A Landau-level droplet of seven bosons at L = 5 with V₀, V₂ and V₄ repulsion: bounds from pair numbers

Seven bosons in the plane are restricted to one Landau level, with orbitals of angular momentum 0, 1, 2, … and total angular momentum L = 5, which leaves 7 states. A pair of relative angular momentum m (even) has the energy V_m = 1 at m = 0, 0.5 at m = 2, 0.25 at m = 4 and 0 beyond. Bound the least interaction energy E.

After allowing for any numerical error, bounds are rounded outwards (lower ones down, upper ones up).

The energy is Σ V_m n_m, where n_m ≥ 0 is the mean number of pairs with that m, so conditions on the n_m bound it from below. The m of the 21 pairs sum to 7/2 times the part of L that isn't in the centre of mass, so Σ m n_m ≤ 7·5/2 = 17.5, a mean m ≤ 5/6. The optimum, on the convex hull of V_m, is n₀ = 12.25 and n₂ = 8.75, with V₀ = 1 and V₂ = 0.5, so E ≥ 12.25·1 + 8.75·0.5 → 16.625.

The guiding-centre structure factor at wave number √x is a mean square. Averaged over directions, that says S(x) = 3.5 exp(x/2) + Σ n_m L_m(x) ≥ 0, with Laguerre's L_m. That optimum satisfies this at all 19 points tried, so nothing is gained.

From above, the best single configuration, in the orbitals 0⁵ 2¹ 3¹ (exponents are occupations), has n₀, n₂, n₄ ≈ 14.38, 6.50, 0.13 and, from all its unrounded n_m, E ≤ 17.657. Diagonalization gives 12.25, 8.75, 0 and E ≤ 16.626. So the pair bound is already sharp, to within 10⁻⁶ before rounding.

For L = 2 to 7, the best of these methods, rerun at each L, put E in [19.250, 19.251], [18.375, 18.376], [17.500, 17.501], [16.625, 16.626], [15.750, 15.751], [14.875, 14.876]. So it falls strictly on reaching L = 3, 4, 5, 6 and 7, where the lowest state can't be a centre-of-mass excitation.